Choosing moments to bound the energy of an 11-site piece of the triangular lattice in the attractive Hubbard model

The sites, with one orbital each, lie on a triangular grid:

   1   2   3       4
 5       6   7   8   9
              10  11

The 16 nearest-neighbour bonds are 1–2–3, 6–7–8–9, 10–11, 1–5, 2–6, 3–6, 3–7, 4–8, 4–9, 7–10, 8–10, 8–11 and 9–11. The Hamiltonian is H = −t Σ hᵢⱼ + U Σ nᵢ↑nᵢ↓, where hᵢⱼ = Σσ (c†ᵢσ cⱼσ + h.c.) hops along a bond. Here t = 1 and U = −4, so energies are in units of t.

E₀ is the lowest energy of this finite lattice model with six electrons. Which of 10 families of constraints raise a lower bound on it most?

Bounds are rounded outwards (lower ones down, upper ones up), and in the table of candidates, shares between 1.5% and 2% are rounded down. Unless stated otherwise, gaps and percentages come from the printed numbers.

The one-electron levels are −3.375, −2.497, −1.262, −0.761, −0.078, 0.508, 1, 1.163, 1.517, 1.641 and 2.143, so six free electrons close a shell below a gap of 0.501, at a total of −14.27. With the interaction, the best determinant found gives E₀ ≤ −18.516, and a Lanczos vector of spin 0 over 27,225 determinants gives E₀ ≤ −19.672. Their difference, 1.156, serves as the correlation energy.

A ground state makes the matrix ⟨A†B⟩ positive semidefinite for A, B in any list of operators, and has ⟨A†(Σnᵢ − 6)⟩ = 0, so the least ⟨H⟩ under these conditions is a lower bound. The first list has 1, cᵢσ, nᵢ, nᵢ↑nᵢ↓, cᵢ↑cᵢ↓, the spins Sᵢ and their adjoints. Averaging over spin rotations and the symmetry (3↔6) leaves 341 unknown moments, and the bound is −26.268, which up to rounding is the free value plus U for three pairs. No state has the optimal moments found. They make site 8 empty, single and double with probabilities p₀ = 0.682, p₁ = 0.000 and p₂ = 0.318, for which Cauchy–Schwarz limits √(⟨h₄₈⟩² + ⟨h₇₈⟩² + ⟨h₈₉⟩² + ⟨h₈,₁₀⟩² + ⟨h₈,₁₁⟩²) to √(8p₁)(√p₀ + √p₂) = 0.00, yet they have √(0.728² + 0.560² + 0.967² + 0.847² + 0.980²) = 1.86.

At site 2 the equations of motion are
  [c₂↑, H] = −c₁↑ − c₃↑ − c₆↑ − 4n₂↓c₂↑,
  [n₂↓c₂↑, H] = −4n₂↓c₂↑ − (n₂↓c₁↑ − S⁻₂c₁↓ + c†₁↓c₂↑c₂↓) − (n₂↓c₃↑ − S⁻₂c₃↓ + c†₃↓c₂↑c₂↓) − (n₂↓c₆↑ − S⁻₂c₆↓ + c†₆↓c₂↑c₂↓).
They suggest some of these 10 candidates, each taken together with adjoints, spin-rotated images and i ↔ j:
- Hubbard operators: nᵢ↓cᵢ↑ on the 11 sites
- spin-flip hops: c†ᵢ↑cⱼ↓ on the 16 bonds
- singlet pairs: cᵢ↑cⱼ↓ − cᵢ↓cⱼ↑ on the 16 bonds
- spin-dressed electrons: Sᶻᵢcⱼ↑ + S⁻ᵢcⱼ↓ on the 16 bonds
- pair-dressed holes: c†ⱼ↓cᵢ↑cᵢ↓ on the 16 bonds
- spin-3/2 operators: S⁺ᵢcⱼ↓ on the 16 bonds
- distant hops: c†ᵢσ cₖσ′ on the 14 pairs i, k two bonds apart
- two-site density matrices: ρ ⪰ 0 on the 16 bonds
- three-site density matrices: ρ ⪰ 0 on the 24 connected triples
- stationarity conditions: ⟨[H, A†B]⟩ = 0, true of any eigenstate, for A and B of the form cᵢ↑ or nᵢ↓cᵢ↑

Each round tries every candidate left. The table gives the share of the remaining gap that it closes, and the best is kept. A row ends when its family is kept, and too large means over 3500 moments. Nothing tried in round 6 reaches 2%, so we stop there. Figures for sets whose bounds aren't printed use unrounded values.

candidate | round 1 | round 2 | round 3 | round 4 | round 5 | round 6
Hubbard operators | 90%
spin-flip hops | 64% | 0% | 15% | 15% | 4% | too large
singlet pairs | 0% | 0% | 3% | 1% | 0.3% | 0.3%
spin-dressed electrons | 60% | 25% | 34% | 42%
pair-dressed holes | 0% | 18% | 42%
spin-3/2 operators | 0% | 0% | 9% | 3% | 1% | too large
distant hops | 8% | 0% | 1% | 0.4% | too large | too large
two-site density matrices | 57% | 8% | 0% | 0% | 0% | 0%
three-site density matrices | 79% | 28%
stationarity conditions | 0% | 1.5% | 9% | 10% | 5%

round | added | moments | largest block | seconds for the kept set | E₀ ≥ | gap/correlation energy
1 | Hubbard operators | 478 | 20 | 0.1 | −20.345 | 58%
2 | three-site density matrices | 1786 | 20 | 5.0 | −20.155 | 42%
3 | pair-dressed holes | 2290 | 47 | 7.1 | −19.951 | 24%
4 | spin-dressed electrons | 3247 | 74 | 14 | −19.835 | 14%
5 | stationarity conditions | 3341 | 74 | 20 | −19.827 | 13%

The pair-dressed holes work together with the Hubbard operators: they raise the bound by under 0.001 in round 1, but by 0.122 in round 2. Once the Hubbard operators are in, the gain from three-site density matrices falls from 5.200 to 0.190. Leaving one family out of the final set multiplies its gap by 3.0 (Hubbard operators), 2.0 (three-site density matrices), 1.84 (pair-dressed holes), 1.62 (spin-dressed electrons) and 1.05 (stationarity conditions).

Here are some uncertified moments of the optima found, beside the symmetry-averaged trial state's. Spin correlations are left out where the energy needn't fix them yet.

moment | round 1 | round 2 | round 5 | trial state
⟨n₁⟩ | 0.711 | 0.756 | 0.915 | 1.183
⟨n₂⟩ | 0.663 | 0.706 | 0.652 | 0.520
⟨n₃⟩ | 0.576 | 0.563 | 0.577 | 0.626
⟨n₄⟩ | 0.339 | 0.348 | 0.285 | 0.188
⟨n₅⟩ | 0.321 | 0.247 | 0.327 | 0.478
⟨n₁↑n₁↓⟩ | 0.284 | 0.305 | 0.373 | 0.491
⟨n₂↑n₂↓⟩ | 0.226 | 0.241 | 0.211 | 0.147
⟨n₃↑n₃↓⟩ | 0.172 | 0.166 | 0.165 | 0.183
⟨n₄↑n₄↓⟩ | 0.103 | 0.108 | 0.077 | 0.034
⟨n₅↑n₅↓⟩ | 0.121 | 0.089 | 0.118 | 0.176
⟨h₁₂⟩ | 0.844 | 0.892 | 0.887 | 0.875
⟨h₁₅⟩ | 0.770 | 0.645 | 0.811 | 1.115
⟨h₂₃⟩ | 0.836 | 0.848 | 0.798 | 0.736
⟨h₃₆⟩ | 1.007 | 0.986 | 1.014 | 1.095
⟨h₃₇⟩ | 0.794 | 0.796 | 0.837 | 0.875
⟨S₁·S₂⟩ | – | −0.060 | −0.057 | −0.055
⟨S₁·S₅⟩ | – | −0.046 | −0.058 | −0.081
⟨S₂·S₃⟩ | – | −0.057 | −0.048 | −0.043
⟨S₃·S₆⟩ | – | −0.072 | −0.073 | −0.080

The mean occupations per one-electron orbital, each rounded on its own, are:

level | round 1 | round 2 | round 5 | trial state
−3.375 | 1.915 | 1.904 | 1.894 | 1.872
−2.497 | 1.818 | 1.827 | 1.820 | 1.819
−1.262 | 1.152 | 1.162 | 1.328 | 1.508
−0.761 | 0.534 | 0.533 | 0.367 | 0.235
−0.078 | 0.226 | 0.188 | 0.151 | 0.103
0.508 | 0.133 | 0.102 | 0.112 | 0.117
1.000 | 0.072 | 0.070 | 0.070 | 0.078
1.163 | 0.071 | 0.056 | 0.083 | 0.089
1.517 | 0.051 | 0.067 | 0.058 | 0.060
1.641 | 0.019 | 0.054 | 0.070 | 0.068
2.143 | 0.009 | 0.037 | 0.049 | 0.050

With the multipliers checked in interval arithmetic, the families kept give −19.827 ≤ E₀ ≤ −19.672. For other values of U, here is the bracket with the first list and Hubbard operators, and the share of it that one more family closes.

U | −8 | −2 | 1 | 2 | 4 | 8 | 16
E₀ ≤ | −28.401 | −16.491 | −13.486 | −12.875 | −12.010 | −11.043 | −10.226
E₀ ≥ | −29.303 | −16.812 | −13.619 | −13.242 | −12.772 | −12.317 | −11.992
spin-flip hops | 0.2% | 0% | 1% | 3% | 2% | 1% | 0.2%
singlet pairs | 0% | 0% | 0% | 0% | 0% | 0% | 0%
spin-dressed electrons | 14% | 44% | 72% | 70% | 68% | 68% | 68%
pair-dressed holes | 20% | 19% | 26% | 26% | 22% | 16% | 11%
spin-3/2 operators | 0% | 0% | 0% | 0% | 0% | 0% | 0%
distant hops | 0% | 0% | 0% | 0% | 0% | 0.1% | 0.1%
two-site density matrices | 8% | 12% | 22% | 21% | 14% | 13% | 13%
three-site density matrices | 25% | 36% | 58% | 57% | 57% | 61% | 64%
stationarity conditions | 5% | 1% | 6% | 8% | 9% | 9% | 8%